A lower bound on the ⁵P energy of Sc¹⁷⁺, starting from three moments of the distance between electrons

In Sc¹⁷⁺, N = 4 electrons move around a fixed nucleus of charge Z = 21. In atomic units their nonrelativistic Hamiltonian is H = Σ h_i + Σ 1/r_ij, with h = −½∇² − Z/r and the second sum over the 6 pairs. We bound E, the lowest energy with total spin S = 2, orbital angular momentum L = 1 and even parity, in the continuum and not just in a basis set. H conserves those and the z components of S and L, so we fix them all. States and levels of H always mean those of this sector. Working is shown rounded, but the final bounds have been verified in interval arithmetic from the exact integrals. Bounds on E are rounded outwards, and the windows between them come from the printed numbers. Some other working uses unrounded values, so its last digits may not match, and a number printed as zero may only be small.

Shells and pairs
The levels of h are −Z²/2n², which is −220.5 for the K shell (1s) and −55.125 for the L shell (2s and 2p). Call everything orthogonal to them external, or X. There h ≥ −Z²/18 = −24.50. All the spins are parallel, so the K shell holds at most one electron. The lowest occupation of the shells is KL³, with a one-electron energy of −(7/8)Z² = −385.875. Its only ⁵P term comes from the configuration 1s 2s 2p².

The mean of any function of r₁₂ in a pair state is a combination of the direct and exchange radial integrals F^k and G^k of its k-th Legendre component. For Z = 1 these are:
integral | r₁₂ | 1/r₁₂ | 1/r₁₂²
F⁰(1s,2s) | 1007/162 | 17/81 | 0.09007
G⁰(1s,2s) | −896/19683 | 16/729 | 512/10935
F⁰(1s,2p) | 2549/486 | 59/243 | 0.08833
G¹(1s,2p) | −896/2187 | 112/2187 | 256/3645
F⁰(2s,2p) | 2001/256 | 83/512 | 17/420
G¹(2s,2p) | −837/256 | 45/512 | 3/56
F⁰(2p,2p) | 1815/256 | 93/512 | 11/210
F²(2p,2p) | −165/256 | 45/512 | 2/21

They scale as 1/Z, Z and Z². Here are the pair states at Z = 21, with the mean number of pairs that the ⁵P term has in each.
pair | number | integrals | ⟨r₁₂⟩ | ⟨1/r₁₂⟩ | ⟨1/r₁₂²⟩
1s2s ³S | 1 | F⁰ − G⁰ | 0.2982 | 3.947 | 19.07
1s2p ³P° | 2 | F⁰ − (1/3)G¹ | 0.2563 | 4.740 | 28.63
2s2p ³P° | 2 | F⁰ − (1/3)G¹ | 0.4241 | 2.789 | 9.975
2p² ³P | 1 | F⁰ − (1/5)F² | 0.3438 | 3.445 | 14.70

The upper bound
Summed over the pairs, the repulsion is 3.947 + 2·4.740 + 2·2.789 + 3.445 = 22.45, so the hydrogenic state has the energy −363.42. With Z − q in place of Z in its orbitals, it has −(7/8)(Z² − q²) + 1.069(Z − q). That is least at q = 0.611, and gives E ≤ −363.75. Hydrogenic orbitals with the separate charges 21 for 1s, 20.3 for 2s and 19.6 for 2p, made orthogonal in order of n, give E ≤ −364.01.

A first lower bound
Bazley's inequality says that 1/r₁₂ ≥ Π(Π r₁₂ Π)⁻¹Π for any projector Π on pair states. For each pair we may choose Π according to where the other electrons are, since that commutes with everything that acts on the pair. Take Π to project on the KL or LL pair states, whichever makes the number of K electrons 1, and Π = 0 if neither does. The resulting Hamiltonian conserves the occupation of the shells. With one K electron, each pair within the K and L shells keeps a repulsion of 1/⟨r₁₂⟩. All other pairs keep nothing.

In KL³ the repulsion kept is 3.354 + 2·3.902 + 2·2.358 + 2.909 = 18.78, which gives an energy of −367.09. In KL²X, the K and L electrons must have spin 3/2. Of such terms, 1s 2s 2p ⁴P° keeps the least repulsion, 3.354 + 3.902 + 2.358 = 9.61. In the same way, each other occupation that occurs in the sector has a floor under its energy.
occupation | one-electron energy ≥ | lowest term | repulsion kept | floor
KL²X | −355.25 | 1s 2s 2p ⁴P° | 9.61 | −345.64
KLX² | −324.62 | 1s 2s ³S | 3.35 | −321.27
L³X | −189.88 | – | 0 | −189.88
L²X² | −159.25 | – | 0 | −159.25
Of the remaining occupations that symmetry doesn't rule out, KX³ has the lowest floor, −294.00.
Every floor is higher, so E ≥ −367.10.

Spending the spare energy
The other occupations have energy to spare, and we can trade it for more repulsion in the lowest one. Write V = 1/r₁₂, W = Π(Π r₁₂ Π)⁻¹Π and Q = 1 − Π. Bazley's inequality loses Δ = ΠVΠ − W. For any operator Y, expanding (1 − r₁₂Y)†V(1 − r₁₂Y) ≥ 0 gives V ≥ Y + Y† − Y†r₁₂Y. With Y = (1 − τ)W + τVΠ, that is V ≥ ΠVΠ − (1 − τ)²Δ + τ(QVΠ + ΠVQ). The last term takes the pair out of Π, and we remove it by completing a square with any κ > 0:
V ≥ ΠVΠ − (1 − τ)²Δ − τ²σ²/κ − κQ, where σ² = ΠV²Π − (ΠVΠ)².
The best τ is Δκ/(Δκ + σ²), which recovers τΔ. In return, a pair that is outside Π now attracts with strength κ. We use this only where the other electrons' shells are those of KL³ less a pair in Π, with its own κ and τ for KL and LL pairs, and keep Bazley's inequality elsewhere.

For example, 1s2p ³P° has Δ = 4.740 − 1/0.2563 = 0.838 and σ² = 28.63 − 4.740² = 6.16. For small κ a class of pairs recovers about κΔ²/σ². Q can be divided as well. Let a pair with both electrons external pay κ′ in place of κ. If σ′² is the share of σ² that comes from such states, then σ²/κ becomes (σ² − σ′²)/κ + σ′²/κ′. Finding σ′² takes further exact integrals, beyond the three moments. Summed over the pairs:
pairs | Δ | σ² | σ′² | Δ²/σ²
KL | 2.27 | 15.8 | 4.30 | 0.33
LL | 1.40 | 7.22 | 3.00 | 0.27

Each other occupation pays for every pair whose removal leaves the same shells as removing a pair from KL³. Its spare energy, the height of its floor above −367.09, has to cover both that payment and the gain in the bound.
occupation | spare energy | payment
KL²X | 21.46 | κ_KL + 2κ_LL
KLX² | 45.82 | κ′_LL
L³X | 177.2 | 3κ_KL
L²X² | 207.8 | κ′_KL

The occupation with the least to spare for each payment is KL²X. A unit of its spare energy buys at first 0.33 from KL pairs or 0.27/2 = 0.14 from LL pairs, if κ′ = κ. We optimize the prices in several forms, to two digits, and note which occupation has the least left over.
form | κ_KL | κ_LL | κ′_KL | κ′_LL | least left over | gain
all equal | 6.5 | 6.5 | 6.5 | 6.5 | KL²X | 1.87
only KL pairs | 19 | 0 | 19 | 0 | KL²X | 1.66
only LL pairs | 0 | 10 | 0 | 10 | KL²X | 0.92
κ′ = κ in each class | 11 | 3.9 | 11 | 3.9 | KL²X | 1.99
all free | 11 | 3.9 | 200 | 43 | KL²X | 2.31

The proof
KL pairs: σ²/κ is 11.5/11 + 4.30/200 = 1.07, so take τ = 0.68 ≈ 2.27/(2.27 + 1.07). The loss is 0.32²·2.27 + 0.68²·1.07 = 0.726.
LL pairs: σ²/κ is 4.23/3.9 + 3.00/43 = 1.15, so take τ = 0.55 ≈ 1.40/(1.40 + 1.15). The loss is 0.45²·1.40 + 0.55²·1.15 = 0.632.
So KL³ keeps a repulsion of 22.45 − 1.36 = 21.09, for an energy of −364.78. After paying, the lowest other floors are −345.64 − 11 − 2·3.9 = −364.44 for KL²X, −321.27 − 43 = −364.27 for KLX² and −159.25 − 200 = −359.25 for L²X².

Result
−364.79 ≤ E ≤ −364.01. The window of 0.78 is 3.5% of the hydrogenic state's repulsion, where Bazley's inequality alone left 3.09.